NH₄¹⁰⁺ as a square pyramid: a lower bound from the local energy of a combination of Slater functions

An electron moves around these fixed nuclei, with positions (x, y, z) in bohr:
  1: charge 7 at (0, 0, 0.001)
  2: charge 1 at (0.127, 0, −0.125)
  3: charge 1 at (0, 0.127, −0.125)
  4: charge 1 at (−0.127, 0, −0.125)
  5: charge 1 at (0, −0.127, −0.125)
E is the ground-state energy. In atomic units, without the constant repulsion between the nuclei, H = −∇²/2 + V, where V is the sum over the nuclei of −(charge)/(distance from the nucleus). Write Δ for ∇².
A variational calculation with many Gaussians gives E ≈ −44.074 (computed). The task is to prove a lower bound without a basis set.

Terms that are alike share a coefficient, and are written as sums:
  Σ is over all the nuclei
  Σ_A is over nucleus 1
  Σ_B is over nuclei 2, 3, 4 and 5
  Σ_K is over the pairs (1, 2), (1, 3), (1, 4) and (1, 5), 0.18 apart
  Σ_L is over the pairs (2, 3), (2, 5), (3, 4) and (4, 5), 0.18 apart
  Σ_M is over the pairs (2, 4) and (3, 5), 0.25 apart
  Σ_T is over the triples (1, 2, 3), (1, 2, 5), (1, 3, 4) and (1, 4, 5)
Inside a sum, a, b and d are the electron's distances from the first, second and third nucleus. So |∇a| = 1 and Δa = 2/a, and c = ∇a·∇b is the cosine of the angle between the directions to the two nuclei. Also r² = x² + y² + z².

For a positive function P, which may have cusps but no kink across a surface, the local energy of φ = P is
  W = Hφ/φ = V − ΔP/(2P).
For any state ψ, integration by parts gives ⟨ψ|H − W|ψ⟩ = ∫|∇ψ − ψ∇φ/φ|²/2 ≥ 0, so E ≥ inf W (Barta's inequality). If P is a linear combination of fixed functions, W ≥ a given bound is one linear constraint on the coefficients for each point, so the best bound comes from linear programs, and needs no integrals. Only a few constraints are active. Adding a multiple of f to P changes W at the rate ((V − W)f − Δf/2)/P. The sum of these rates, weighted by the active constraints' Lagrange multipliers, is the rate at which the best bound starts to change, so it gives the coefficient's sign. The exception is an f that outgrows P far away, as a negative coefficient would then make P negative. Limits are for ε → 0⁺. Where W diverges, the constraint is that its leading coefficient is not negative, and the rates are those of that coefficient. The rates use the printed coefficients. Multipliers and optimized values are only computed. The multipliers add up to 1, apart from those where W diverges, and negligible ones are left out. “Proved” means that P > 0 and W ≥ the bound were verified for all configurations by interval arithmetic on boxes, with 1/r as a coordinate far away, and with each pole bounded through its coefficient. Proved bounds are rounded down, and the gaps and their percentages come from the bounds and E as printed.

Far away, W tends to −k²/2 if P falls off as exp(−kr), so the bound can only approach E if k ≤ √(−2E) ≈ 9.39. Start with equal orbitals on all the nuclei, P = Σ(exp(−8.7a)). At a nucleus, W has a pole with coefficient 8.7/P minus the charge. For one nucleus of each kind:
  nucleus 1: P ≈ 1.844, coefficient −2.282
  nucleus 2: P ≈ 1.740, coefficient 4.000
A negative pole leaves W unbounded below, so this gives no bound.

Each new term comes from a scan of simple ones, with exponents and constants sized from the variational calculation. Every candidate in turn is added, with all the coefficients roughly optimized, and is set aside if that fails or makes them very large. One of the rest is picked by how close its bound comes to the computed E, with a penalty for a long formula. The other candidates shown are sampled afterwards, favouring those that gain, but leaving out any that beat it or nearly tie. Pairs of the candidates shown are tried too, though some may be skipped. A pair is kept only if it looks clearly better than those tried that include the term picked and have no tiny coefficient. The search also tries dropping a term that it added earlier. These tries are reported only when they are adopted.

Round 1. About 100 candidates are tried for a term βf, including these:
  f = Σ_K((a − b)² exp(−4.35a − 4.35b)), Δf = Σ_K((4(a − b)/a − 8.7(a − b)²/a − 4(a − b)/b − 8.7(a − b)²/b + 4(1 − c) + 37.845(1 + c)(a − b)²) exp(−4.35a − 4.35b)).
  f = Σ_T(abd exp(−2.9a − 2.9b − 2.9d)). It outgrows P far away, so β ≥ 0.
  f = Σ_A(a exp(−15a)), Δf = Σ_A((2/a − 60 + 225a) exp(−15a)).
  f = Σ_K(exp(−8.7a)/(0.5 + b)), Δf = Σ_K((−17.4/(a(0.5 + b)) + 75.69/(0.5 + b) − 2/(b(0.5 + b)²) + 17.4c/(0.5 + b)² + 2/(0.5 + b)³) exp(−8.7a)).
  f = Σ_K(a exp(−8.7b)), Δf = Σ_K((2/a − 17.4a/b + 75.69a − 17.4c) exp(−8.7b)). It outgrows P far away, so β ≥ 0.
  f = Σ_B(exp(−8.7a)/(0.2 + a)), Δf = Σ_B((−17.4/(a(0.2 + a)) + 75.69/(0.2 + a) − 2/(a(0.2 + a)²) + 17.4/(0.2 + a)² + 2/(0.2 + a)³) exp(−8.7a)).
With all the coefficients optimized again:
  f | best β | bound
  Σ_K((a − b)² exp(−4.35a − 4.35b)) | 11 | −104
  Σ_T(abd exp(−2.9a − 2.9b − 2.9d)) | no bound
  Σ_A(a exp(−15a)) | −11 | −108
  Σ_K(exp(−8.7a)/(0.5 + b)) | 1.3 | −50
  Σ_K(a exp(−8.7b)) | no bound
  Σ_B(exp(−8.7a)/(0.2 + a)) | no bound
Keep Σ_K(exp(−8.7a)/(0.5 + b)), so that P = Σ(exp(−8.7a)) + β Σ_K(exp(−8.7a)/(0.5 + b)).
With β = 1.3, E ≥ −50.1 is proved, which leaves a gap of 6.0 to the computed E.
At the optimum, the active constraint is:
  (1) (0, 0, −0.15), 0.13 from nuclei 2, 3, 4 and 5: multiplier 1

Round 2. About 100 candidates are tried for a term γf, including these:
  f = Σ_K(ab exp(−7.5a − 7.5b)), Δf = Σ_K((2a/b + 2b/a − 15a(2 + c) − 15b(2 + c) + 2c + 112.5ab(1 + c)) exp(−7.5a − 7.5b)).
  f = Σ_B(exp(−8.7a)/(0.2 + a)).
  f = z² exp(−8.7√(0.03 + r²))/(0.03 + r²), Δf = (2/(0.03 + r²) − 60.9z²/((0.03 + r²)√(0.03 + r²)) − 14z²/(0.03 + r²)² + 75.69r²z²/(0.03 + r²)² + 43.5r²z²/((0.03 + r²)²√(0.03 + r²)) + 8r²z²/(0.03 + r²)³) exp(−8.7√(0.03 + r²)).
  f = Σ_L(exp(−4.35a − 4.35b)/(a + b)), Δf = Σ_L((−8.7/(a(a + b)) − 8.7/(b(a + b)) + 37.845(1 + c)/(a + b) − 2/(a(a + b)²) − 2/(b(a + b)²) + 17.4(1 + c)/(a + b)² + 4(1 + c)/(a + b)³) exp(−4.35a − 4.35b)).
  f = Σ_K(exp(−6.96a − 1.74b)), Δf = Σ_K((−13.92/a − 3.48/b + 3.0276(17 + 8c)) exp(−6.96a − 1.74b)).
With all the coefficients optimized again:
  f | rate at (1) | best γ | bound
  Σ_K(ab exp(−7.5a − 7.5b)) | 0.071 | 43 | −47.8
  Σ_B(exp(−8.7a)/(0.2 + a)) | −10 | −0.10 | −48.6
  z² exp(−8.7√(0.03 + r²))/(0.03 + r²) | 1.6 | 0.27 | −49.7
  Σ_L(exp(−4.35a − 4.35b)/(a + b)) | 19 | 0.018 | −49.8
  Σ_K(exp(−6.96a − 1.74b)) | 1.3 | 8.3 | −47.4
Keep Σ_K(exp(−6.96a − 1.74b)), so that P = Σ(exp(−8.7a)) + β Σ_K(exp(−8.7a)/(0.5 + b)) + γ Σ_K(exp(−6.96a − 1.74b)).
With γ = 8 and β = 0.6, E ≥ −47.4 is proved, which leaves a gap of 3.3.
At the optimum, the active constraints are:
  (1) (0, 0, −0.19), 0.14 from nuclei 2, 3, 4 and 5: multiplier 0.87
  (2) (0, 0, 0.03), 0.029 from nucleus 1: multiplier 0.13

Round 3. About 100 candidates are tried for a term δf, including these:
  f = Σ_M((a² − b²) exp(−15a) + (b² − a²) exp(−15b)), Δf = Σ_M((−90a + 30b²/a + 225a² − 225b² + 60bc) exp(−15a) + (30a²/b − 90b − 225a² + 60ac + 225b²) exp(−15b)).
  f = Σ_K((a − b)² exp(−4.35a − 4.35b)).
  f = Σ_M((a² − b²) exp(−30a) + (b² − a²) exp(−30b)), Δf = Σ_M((−180a + 60b²/a + 900a² − 900b² + 120bc) exp(−30a) + (60a²/b − 180b − 900a² + 120ac + 900b²) exp(−30b)).
  f = Σ_K((a − b) exp(−8.7a)), Δf = Σ_K((2/a − 17.4(a − b)/a − 2/b + 17.4(c − 1) + 75.69(a − b)) exp(−8.7a)).
  f = z² exp(−8.7√(0.03 + r²))/(0.03 + r²).
With all the coefficients optimized again:
  f | rates at (1), (2) | weighted sum | best δ | bound
  Σ_M((a² − b²) exp(−15a) + (b² − a²) exp(−15b)) | 0.37, 0.042 | 0.33 | 3.7 | −46.2
  Σ_K((a − b)² exp(−4.35a − 4.35b)) | −0.097, 0.48 | −0.022 | −6.6 | −47.3
  Σ_M((a² − b²) exp(−30a) + (b² − a²) exp(−30b)) | 0.087, 0.0042 | 0.076 | 2.6 | −47.2
  Σ_K((a − b) exp(−8.7a)) | 0.53, −4.9 | −0.18 | no gain (meaning under about 1% of what is left to gain)
  z² exp(−8.7√(0.03 + r²))/(0.03 + r²) | 0.53, −0.26 | 0.43 | 5.1 | −45.9
Keep z² exp(−8.7√(0.03 + r²))/(0.03 + r²), so that P = Σ(exp(−8.7a)) + β Σ_K(exp(−8.7a)/(0.5 + b)) + γ Σ_K(exp(−6.96a − 1.74b)) + δz² exp(−8.7√(0.03 + r²))/(0.03 + r²).
With δ = 5, γ = 10 and β = 1.2, E ≥ −45.95 is proved, which leaves a gap of 1.9.
At the optimum, the active constraints are:
  (1) (0.12, 0.12, −0.02), 0.16 from nuclei 2 and 3: multiplier 0.44
  (2) (0.06, 0.06, −0.18), 0.11 from nuclei 2 and 3: multiplier 0.34
  (3) (0, 0, 0.05), 0.049 from nucleus 1: multiplier 0.22

Round 4. So far k = 8.7. Try other values in P = Σ(exp(−ka)) + β Σ_K(exp(−ka)/(0.5 + b)) + γ Σ_K(exp(−0.8ka − 0.2kb)) + δz² exp(−k√(0.03 + r²))/(0.03 + r²), optimizing the coefficients for each:
  k = 6.7: no bound
  k = 7.5: −46.51
  k = 8.1: −46.23
  k = 8.7: −45.93
  k = 8.8: −45.91
  k = 9.3: −46.23
Keep k = 8.8, so that P = Σ(exp(−8.8a)) + β Σ_K(exp(−8.8a)/(0.5 + b)) + γ Σ_K(exp(−7.04a − 1.76b)) + δz² exp(−8.8√(0.03 + r²))/(0.03 + r²).
With δ = 5, γ = 11 and β = 0.9, E ≥ −45.97 is proved, which leaves a gap of 1.9.
At the optimum, the active constraints are:
  (1) (0.13, 0.13, −0.02), 0.17 from nuclei 2 and 3: multiplier 0.45
  (2) (0.07, 0.07, −0.18), 0.11 from nuclei 2 and 3: multiplier 0.33
  (3) (0, 0, 0.05), 0.049 from nucleus 1: multiplier 0.22

Round 5. About 100 candidates are tried for a term ηf, including these:
  f = Σ_K(exp(−15a − 15b)), Δf = Σ_K((−30/a − 30/b + 450 + 450c) exp(−15a − 15b)).
  f = Σ_K(exp(−8.8a − 4.4b)), Δf = Σ_K((−17.6/a − 8.8/b + 19.36(5 + 4c)) exp(−8.8a − 4.4b)).
  f = Σ_K((a + b) exp(−4.4a − 4.4b)), Δf = Σ_K((2/a − 8.8(a + b)/a + 2/b − 8.8(a + b)/b − 17.6(1 + c) + 38.72(1 + c)(a + b)) exp(−4.4a − 4.4b)). It outgrows P far away, so η ≥ 0.
  f = Σ_L(b exp(−8.8a) + a exp(−8.8b)), Δf = Σ_L((2/b − 17.6b/a + 77.44b − 17.6c) exp(−8.8a) + (2/a − 17.6a/b + 77.44a − 17.6c) exp(−8.8b)). It outgrows P far away, so η ≥ 0.
  f = Σ_L(exp(−8.8b)/(0.5 + a) + exp(−8.8a)/(0.5 + b)), Δf = Σ_L((−17.6/(a(0.5 + b)) + 77.44/(0.5 + b) − 2/(b(0.5 + b)²) + 17.6c/(0.5 + b)² + 2/(0.5 + b)³) exp(−8.8a) + (−17.6/(b(0.5 + a)) + 77.44/(0.5 + a) − 2/(a(0.5 + a)²) + 17.6c/(0.5 + a)² + 2/(0.5 + a)³) exp(−8.8b)).
With all the coefficients optimized again:
  f | rates at (1), (2), (3) | weighted sum | best η | bound
  Σ_K(exp(−15a − 15b)) | −0.22, −0.34, −0.43 | −0.31 | −1.8 | −45.35
  Σ_K(exp(−8.8a − 4.4b)) | −0.39, −0.32, 0.18 | −0.24 | −1.5 | −45.65
  Σ_K((a + b) exp(−4.4a − 4.4b)) | 0.33, 0.29, −0.95 | 0.035 | no gain
  Σ_L(b exp(−8.8a) + a exp(−8.8b)) | 0.13, −0.54, −1.1 | −0.36 | no gain
  Σ_L(exp(−8.8b)/(0.5 + a) + exp(−8.8a)/(0.5 + b)) | −0.86, 7.8, −7.5 | 0.54 | 0.21 | −45.89
Keep Σ_K(exp(−15a − 15b)), so that P = Σ(exp(−8.8a)) + β Σ_K(exp(−8.8a)/(0.5 + b)) + γ Σ_K(exp(−7.04a − 1.76b)) + δz² exp(−8.8√(0.03 + r²))/(0.03 + r²) + η Σ_K(exp(−15a − 15b)).
With η = −1.79, δ = 3, γ = 8 and β = 0.7, E ≥ −45.38 is proved, which leaves a gap of 1.3.
At the optimum, the active constraints are:
  (1) (0.13, 0.13, 0.01), 0.18 from nucleus 1: multiplier 0.47
  (2) (0, 0, −0.23), 0.16 from nuclei 2, 3, 4 and 5: multiplier 0.24
  (3) (0.09, 0, −0.1), 0.045 from nucleus 2: multiplier 0.15
  (4) (0, 0, 0.05), 0.049 from nucleus 1: multiplier 0.14
  (5) (ε, 0, 0.001), on nucleus 1: the coefficient of 1/ε in W, multiplier 0.42

Round 6. About 90 candidates are tried for a term ζf, including these:
  f = Σ_A(exp(−8.8a)), Δf = Σ_A((77.44 − 17.6/a) exp(−8.8a)).
  f = Σ_B(a² exp(−30a)), Δf = Σ_B((6 − 180a + 900a²) exp(−30a)).
  f = Σ_B(a³ exp(−8.8a)), Δf = Σ_B((12a − 70.4a² + 77.44a³) exp(−8.8a)). It outgrows P far away, so ζ ≥ 0.
  f = Σ_K(ab exp(−7.5a − 7.5b)).
  f = Σ_M(exp(−7.5a − 7.5b)), Δf = Σ_M((−15/a − 15/b + 112.5(1 + c)) exp(−7.5a − 7.5b)).
  f = Σ_T(exp(−3a − 3b − 3d)).
With all the coefficients optimized again:
  f | rates at (1), (2), (3), (4), (5) | weighted sum | best ζ | bound
  Σ_A(exp(−8.8a)) | −0.015, −0.20, −0.48, 0.84, 0.062 | 0.017 | no gain
  Σ_B(a² exp(−30a)) | −0.0027, −0.0028, −0.0018, −0.0032, −0.00015 | −0.0027 | −33 | −45.29
  Σ_B(a³ exp(−8.8a)) | −0.0095, −0.036, −0.033, −0.038, −0.0012 | −0.024 | no gain
  Σ_K(ab exp(−7.5a − 7.5b)) | 0.027, 0.039, −0.023, −0.062, −0.0065 | 0.0072 | 51 | −45.11
  Σ_M(exp(−7.5a − 7.5b)) | −0.23, 0.94, 1.7, −0.49, −0.033 | 0.29 | 0.51 | −45.29
  Σ_T(exp(−3a − 3b − 3d)) | 0.074, 1.3, 2.8, −3.0, −0.19 | 0.27 | 0.65 | −45.29
Keep Σ_K(ab exp(−7.5a − 7.5b)), so that P = Σ(exp(−8.8a)) + β Σ_K(exp(−8.8a)/(0.5 + b)) + γ Σ_K(exp(−7.04a − 1.76b)) + δz² exp(−8.8√(0.03 + r²))/(0.03 + r²) + η Σ_K(exp(−15a − 15b)) + ζ Σ_K(ab exp(−7.5a − 7.5b)).
With ζ = 50, η = −0.9, δ = 1.9, γ = 4.3 and β = 1.63, E ≥ −45.14 is proved, which leaves a gap of 1.1.
At the optimum, the active constraints are:
  (1) (0.11, 0.11, 0.03), 0.16 from nucleus 1: multiplier 0.41
  (2) (0.08, 0, −0.11), 0.049 from nucleus 2: multiplier 0.24
  (3) (0, 0, 0.06), 0.059 from nucleus 1: multiplier 0.18
  (4) (0, 0, −0.17), 0.13 from nuclei 2, 3, 4 and 5: multiplier 0.12
  (5) (0.28, 0.28, 0.1), 0.39 from nuclei 2 and 3: multiplier 0.05

Round 7. About 90 candidates are tried for a term κf, including these:
  f = Σ_M(exp(−8.8b)/(0.2 + a) + exp(−8.8a)/(0.2 + b)), Δf = Σ_M((−17.6/(a(0.2 + b)) + 77.44/(0.2 + b) − 2/(b(0.2 + b)²) + 17.6c/(0.2 + b)² + 2/(0.2 + b)³) exp(−8.8a) + (−17.6/(b(0.2 + a)) + 77.44/(0.2 + a) − 2/(a(0.2 + a)²) + 17.6c/(0.2 + a)² + 2/(0.2 + a)³) exp(−8.8b)).
  f = Σ_L(ab exp(−4.4a − 4.4b)), Δf = Σ_L((2a/b + 2b/a − 8.8a(2 + c) − 8.8b(2 + c) + 2c + 38.72ab(1 + c)) exp(−4.4a − 4.4b)). It outgrows P far away, so κ ≥ 0.
  f = Σ_K(a exp(−8.8b)), Δf = Σ_K((2/a − 17.6a/b + 77.44a − 17.6c) exp(−8.8b)). It outgrows P far away, so κ ≥ 0.
  f = Σ_K((b² − a²) exp(−15b)), Δf = Σ_K((30a²/b − 90b − 225a² + 60ac + 225b²) exp(−15b)).
With all the coefficients optimized again:
  f | rates at (1), (2), (3), (4), (5) | weighted sum | best κ | bound
  Σ_M(exp(−8.8b)/(0.2 + a) + exp(−8.8a)/(0.2 + b)) | −3.3, 22, −8.4, 15, −1.4 | 4.1 | 0.066 | −44.97
  Σ_L(ab exp(−4.4a − 4.4b)) | 0.0049, −0.20, −0.14, −0.068, 0.45 | −0.057 | no gain
  Σ_K(a exp(−8.8b)) | −0.23, −0.66, −0.58, −0.40, 0.64 | −0.37 | no gain
  Σ_K((b² − a²) exp(−15b)) | 0.045, 0.19, −0.011, 0.17, 0.0077 | 0.083 | 4.0 | −44.91
Keep Σ_K((b² − a²) exp(−15b)), so that P = Σ(exp(−8.8a)) + β Σ_K(exp(−8.8a)/(0.5 + b)) + γ Σ_K(exp(−7.04a − 1.76b)) + δz² exp(−8.8√(0.03 + r²))/(0.03 + r²) + η Σ_K(exp(−15a − 15b)) + ζ Σ_K(ab exp(−7.5a − 7.5b)) + κ Σ_K((b² − a²) exp(−15b)).
With κ = 4, ζ = 30, η = −1.5, δ = 1, γ = 4 and β = 1.23, E ≥ −44.94 is proved, which leaves a gap of 0.87.

In all, P = Σ(exp(−8.8a)) + 1.23 Σ_K(exp(−8.8a)/(0.5 + b)) + 4 Σ_K(exp(−7.04a − 1.76b)) + z² exp(−8.8√(0.03 + r²))/(0.03 + r²) − 1.5 Σ_K(exp(−15a − 15b)) + 30 Σ_K(ab exp(−7.5a − 7.5b)) + 4 Σ_K((b² − a²) exp(−15b))
gives E ≥ −44.94. The gap is 2.0% of the binding energy, −E.